A lower bound worked in full for HBS⁻, (3e, 3o)

The model geometry is Cs, with these bond lengths in Å: B–S 1.72; B–H 1.24. Angle: H–B–S 129°. H is the Coulomb Hamiltonian of 3 electrons in the 3 natural orbitals of a ²A′ CASSCF/def2-SVP solution, with 10 inner orbitals (9 a′, 1 a″) kept full.

Orbitals (Cs labels; main atomic weights):
1 (a″): π(B–S); S 3p 76%, B 2p 24%
2 (a′): on B; B 2p 62%, B 2s 21%
3 (a″): π*(B–S); B 2p 69%, S 3p 24%

With E_pq = Σ_σ a†_pσ a_qσ, and leaving out the constant energy of the nuclei and inner orbitals, H = Σ h_pq E_pq + ½ Σ (pq|rs)(E_pq E_rs − δ_qr E_ps). The integrals below, rounded to whole millihartrees (mEh), define this finite model, whose lower bounds say nothing about the continuum. Those not related to them by permutation symmetry are zero.
h₁₁ = −786, h₂₂ = −588, h₃₃ = −518, h₁₃ = −17
(11|11) = 398, (22|22) = 417, (33|33) = 369, (11|22) = 268, (11|33) = 349, (22|33) = 321
(12|12) = 8, (13|13) = 86, (23|23) = 23
(11|13) = 53, (12|23) = −9, (13|22) = −50, (13|33) = −1

Enclose its lowest doublet energy E by a trial state and a certificate short enough to check.

Energy bounds are rounded outwards (lower ones down, upper ones up), and floors on eigenvalues and the certificate's constant are rounded down. Gaps come from the printed energies.

The determinant Φ with occupations |210⟩ has E₀ = 2h₁₁ + h₂₂ + (11|11) + 2(11|22) − (12|12) = −1234. These orthogonal functions have its spin:
E₃₁²Φ/2, with coupling to Φ (13|13) = 86, lies −2h₁₁ + 2h₃₃ − (11|11) + (33|33) − 2(11|22) + 2(22|33) + (12|12) − (23|23) = 598 above it
E₃₂E₂₁Φ, with squared norm 2 and coupling to Φ h₁₃ + (11|13) + (12|23) + (13|22) = −23
On Φ and these, H − E₀ has the lower triangle [0; 86, 598; −23, −50, 512]. The coefficients 1, −0.14, 0.03 give E ≤ −1234 − 12.8584/1.0214 ≤ −1246.58. Full CI, which is numerically exact, gives E ≤ −1246.820, so the correlation energy E₀ − E is 12.820 mEh.

On 3 electrons, H is a sum over pairs of K = (h + h′)/2 + v, where h and h′ act on the pair's two electrons and v is their repulsion. A doublet has on average 1.5 singlet and 1.5 triplet pairs. Each costs at least K's lowest eigenvalue for its spin (the D condition). The normalized pair 11 has 2×(−786)/2 + 398 = −388.0, and 12 has (−786 − 588)/2 + 268 ± 8. Here are K's blocks, as rounded lower triangles, each with a floor on its eigenvalues that was proved by exact elimination.
Singlet 11, 13, 22, 33: [−388.0; 62.9, −217.0; 8.0, −12.7, −171.0; 86.0, −13.4, 23.0, −149.0] ≥ −434.7
Singlet 12, 23: [−411.0; −67.5, −209.0] ≥ −431.5
Triplet 12, 23: [−427.0; 49.5, −255.0] ≥ −440.3
Triplet 13: −389.0
So E ≥ −1.5×434.7 − 1.5×440.3 = −1312.5, a gap of 512% of the correlation energy.

Holes give the Q condition. The full shell has the Fock elements F₁₁ = −786 + 398 + 2×268 − 8 + 2×349 − 86 = 752, F₂₂ = −588 + 417 + 2×268 − 8 + 2×321 − 23 = 976, F₃₃ = −518 + 369 + 2×349 − 86 + 2×321 − 23 = 1082 and F₁₃ = −56, and the energy tr(h + F) = 918. Its 3 holes have −F for h and the same repulsion, and form 1.5 singlet and 1.5 triplet pairs.
Singlet 11, 13, 22, 33: [−354.0; 114.6, −482.0; 8.0, −12.7, −559.0; 86.0, 38.2, 23.0, −713.0] ≥ −735.9
Singlet 12, 23: [−588.0; −31.0, −685.0] ≥ −694.1
Triplet 12, 23: [−604.0; 13.0, −731.0] ≥ −732.4
Triplet 13: −654.0
So E ≥ 918 − 1.5×735.9 − 1.5×732.4 ≥ −1284.5, a gap of 294%.

Subtracting squares first does better. Let γ_pq = ⟨E_pq⟩ and Γ_pq,rs = Σ_στ ⟨a†_pσ a†_qτ a_sτ a_rσ⟩ = Γ_qp,sr = Γ_rs,pq in a real state, so that ⟨H⟩ = Σ h_pq γ_pq + ½ Σ (pr|qs) Γ_pq,rs. ‖B‖² is ⟨B†B⟩ summed over any spin components, P†_pq = a†_p↑a†_q↓ + a†_q↑a†_p↓ (one term if p = q), and σ_pq = a†_p σ a_q with Pauli's matrices.
s₁ = ‖P†₁₃ + 0.7P†₁₁ + 0.1P†₃₃‖² = 2.5 − 1.49γ₁₁ − 1.01γ₃₃ − 1.6γ₁₃ + 0.245Γ₁₁,₁₁ + Γ₁₃,₁₃ + Γ₁₃,₃₁ + 0.005Γ₃₃,₃₃ + 1.4Γ₁₁,₁₃ + 0.07Γ₁₁,₃₃ + 0.2Γ₁₃,₃₃
s₂ = ‖P†₂₂ + 0.04P†₁₁‖² = 1.0016 − 0.0016γ₁₁ − γ₂₂ + 0.0008Γ₁₁,₁₁ + 0.5Γ₂₂,₂₂ + 0.04Γ₁₁,₂₂
s₃ = ‖σ₁₃ − 0.19σ₃₃ − 0.14σ₃₁ + 0.05σ₂₂‖² = 0.0588γ₁₁ + 0.0075γ₂₂ + 3.1083γ₃₃ + 0.1596γ₁₃ − 2.0392Γ₁₃,₁₃ − 1.0196Γ₁₃,₃₁ − 0.0075Γ₂₂,₂₂ + 0.019Γ₂₃,₂₃ + 0.038Γ₂₃,₃₂ − 0.1083Γ₃₃,₃₃ + 0.84Γ₁₁,₃₃ − 0.172Γ₁₂,₂₃ − 0.086Γ₁₂,₃₂ + 0.9804Γ₁₃,₃₃
s₄ = ‖σ₃₃ + 0.19σ₁₃ − 0.03σ₃₁‖² = 0.0027γ₁₁ + 3.1083γ₃₃ − 0.18γ₁₃ − 0.074Γ₁₃,₁₃ − 0.037Γ₁₃,₃₁ − 3Γ₃₃,₃₃ + 0.0342Γ₁₁,₃₃ − 0.96Γ₁₃,₃₃

In ⟨H⟩ − 141.2s₁ − 111s₂ − 83.1s₃ − 6.4s₄, these coefficients change:
constant: −2.5×141.2 − 1.0016×111 ≥ −464.18
γ₁₁: −786 + 1.49×141.2 + 0.0016×111 − 0.0588×83.1 − 0.0027×6.4 ≈ −580.34
γ₂₂: −588 + 111 − 0.0075×83.1 ≈ −477.62
γ₃₃: −518 + 1.01×141.2 − 3.1083×83.1 − 3.1083×6.4 ≈ −653.58
γ₁₃: −34 + 1.6×141.2 − 0.1596×83.1 + 0.18×6.4 ≈ 179.81
Γ₁₁,₁₁: 199 − 0.245×141.2 − 0.0008×111 ≈ 164.32
Γ₁₃,₁₃: 349 − 141.2 + 2.0392×83.1 + 0.074×6.4 ≈ 377.73
Γ₁₃,₃₁: 86 − 141.2 + 1.0196×83.1 + 0.037×6.4 ≈ 29.77
Γ₂₂,₂₂: 208.5 − 0.5×111 + 0.0075×83.1 ≈ 153.62
Γ₂₃,₂₃: 321 − 0.019×83.1 ≈ 319.42
Γ₂₃,₃₂: 23 − 0.038×83.1 ≈ 19.84
Γ₃₃,₃₃: 184.5 − 0.005×141.2 + 0.1083×83.1 + 3×6.4 ≈ 211.99
Γ₁₁,₁₃: 106 − 1.4×141.2 = −91.68
Γ₁₁,₂₂: 8 − 0.04×111 = 3.56
Γ₁₁,₃₃: 86 − 0.07×141.2 − 0.84×83.1 − 0.0342×6.4 ≈ 6.09
Γ₁₂,₂₃: −18 + 0.172×83.1 ≈ −3.71
Γ₁₂,₃₂: −100 + 0.086×83.1 ≈ −92.85
Γ₁₃,₃₃: −2 − 0.2×141.2 − 0.9804×83.1 + 0.96×6.4 ≈ −105.57
Sharing each, unrounded, among its equal moments gives new integrals, and a new K.
Singlet 11, 13, 22, 33: [−251.70; −1.26, −209.46; 3.56, −12.73, −170.38; 6.09, −11.08, 23.00, −229.59] ≥ −253.41
Singlet 12, 23: [−252.98; −3.33, −226.34] ≥ −253.39
Triplet 12, 23: [−268.98; −0.38, −266.02] ≥ −269.03
Triplet 13: at least −269.00
So E ≥ −464.18 − 1.5×253.41 − 1.5×269.03 = −1247.84, a gap of 8.0%, and with the short trial state −1247.84 ≤ E ≤ −1246.58.

What each square buys, with the weights optimized afresh each time:
square | E ≥ with those up to it | E ≥ with all but it
s₁ | −1290.6 | −1310.8
s₂ | −1267.5 | −1290.6
s₃ | −1250.8 | −1267.5
s₄ | −1247.9 | −1250.8

A semidefinite program over all squares of aa, a†a† and a†a (DQG) certifies −1247.187 (a gap of 2.9%, in 0.03 s). Adding T1 and T2′, the sums of two squares of cubic operators whose three-electron terms cancel, gives −1246.821 (exact but for rounding).